Is there a gap in a qutrit chain with the move 01 ↔ 20?

Each site of an infinite chain has the states |0⟩, |1⟩, |2⟩, and H = Σhᵢ, where hᵢ acts on 2 consecutive sites as P₁ + 2P₂, with orthogonal projectors on
P₁: |01⟩ − |20⟩
P₂: the span of |11⟩, |12⟩, |21⟩
Bound Δ, the infimum of the positive spectrum over all finite defects and domain walls between zero-energy states.

All bounds are rounded outwards (lower ones down, upper ones up). The percentage width comes from the printed bounds.

The moves conserve the count N(1) + N(2). Up to period 3, the repeating patterns on which no term acts are 0 and 2.

Upper bounds. H maps a finite defect in such patterns only to other shapes and positions of it, and any positive level among these is at least Δ. A search of hundreds of defects for low levels gave these examples:
- …000 1 000… and …000 2 000… form a closed class, which stays in place. On it 2H = [[1,−1], [−1,1]]. Here there is 1 zero mode, and the next level is 1.
- …000 1 222… and …000 20 222… form a closed class, which stays in place. On it 2H = [[5,−1], [−1,1]]. Here the lowest level is (3 − √5)/2 ≤ 0.3820.
- …000 11 000…, …000 201 000… and …000 22 000… form a closed class, which stays in place. On it 2H = [[5,−1,0], [−1,2,−1], [0,−1,1]]. Here the lowest level is at most 0.159335, a root of 4x³ − 16x² + 15x − 2.

On 3 sites, h₁+h₂ splits the strings on which it acts into connected classes:
001 020 (and 1 more with this spectrum): [[1,−1], [−1,1]]/2, eigenvalues 0, 1
011 201 220: [[5,−1,0], [−1,2,−1], [0,−1,1]]/2, characteristic polynomial 4x³ − 16x² + 15x − 2, eigenvalues 0.159, 1.18, 2.66
012 202 (and 1 more with this spectrum): [[5,−1], [−1,1]]/2, characteristic polynomial x² − 3x + 1, eigenvalues (3 − √5)/2, (3 + √5)/2
021 (and 4 more with this spectrum): 2
111 (and 4 more with this spectrum): 4

Lower bounds. Let εₘ be the least nonzero level of m consecutive terms with open ends. Terms more than 1 apart commute, so their products are ≥ 0, and ‖h‖ ≤ 2. Squaring the block and adding its translates, as Knabe did, then gives Δ ≥ (mεₘ − 2)/(m − 1), which no length below makes positive. More flexibly, a semidefinite program makes Σᵢⱼhᵢhⱼ/(m − |i − j|) − γΣhᵢ/m + Y⊗1 − 1⊗Y ≥ 0 on the block, where Y acts on the excited states of m − 1 terms, within each class of strings that they connect. Over all translates Y cancels and only distant products are missing, so H² ≥ γH and Δ ≥ γ.
m | largest matrix | εₘ ≥ | in the class of | unknowns in Y | γ | seconds
2 | 3 | 0.1593 | 011 | 4 | fails (≈ −0.56) | 0.01
3 | 4 | 0.1593 | 0011 | 24 | none | 0.04
4 | 6 | 0.1593 | 00011 | 99 | 0.149 | 0.3
5 | 9 | 0.1593 | 000011 | 375 | 0.159334 | 1
6 | 12 | 0.1593 | 0000011 | – | not run | 0.3

What mattered at m = 5. Each version of that inequality is limited by a worst block state (uncertified), whose products at distance 0, 1, … add up to about the best γ, in units of its energy. With Y = 0 it has 22, 25, 18, 24, 11% of its energy on successive terms (averaged over degenerate states), whereas Y forces equal shares.
version | % of its energy in the leading parts of h | products by distance | γ
Y = 0 | P₁: 79, P₂: 21 | 1.211, −1.311, ≈0, ≈0, ≈0 | none
no products beyond distance 1 | P₁: 73, P₂: 27 | 1.267, −1.312 | none
full | P₁: 82, P₂: 18 | 1.179, −1.020, ≈0, ≈0, ≈0 | 0.159334

So 0.159334 ≤ Δ ≤ 0.159335, a width of under 0.001% of the upper bound.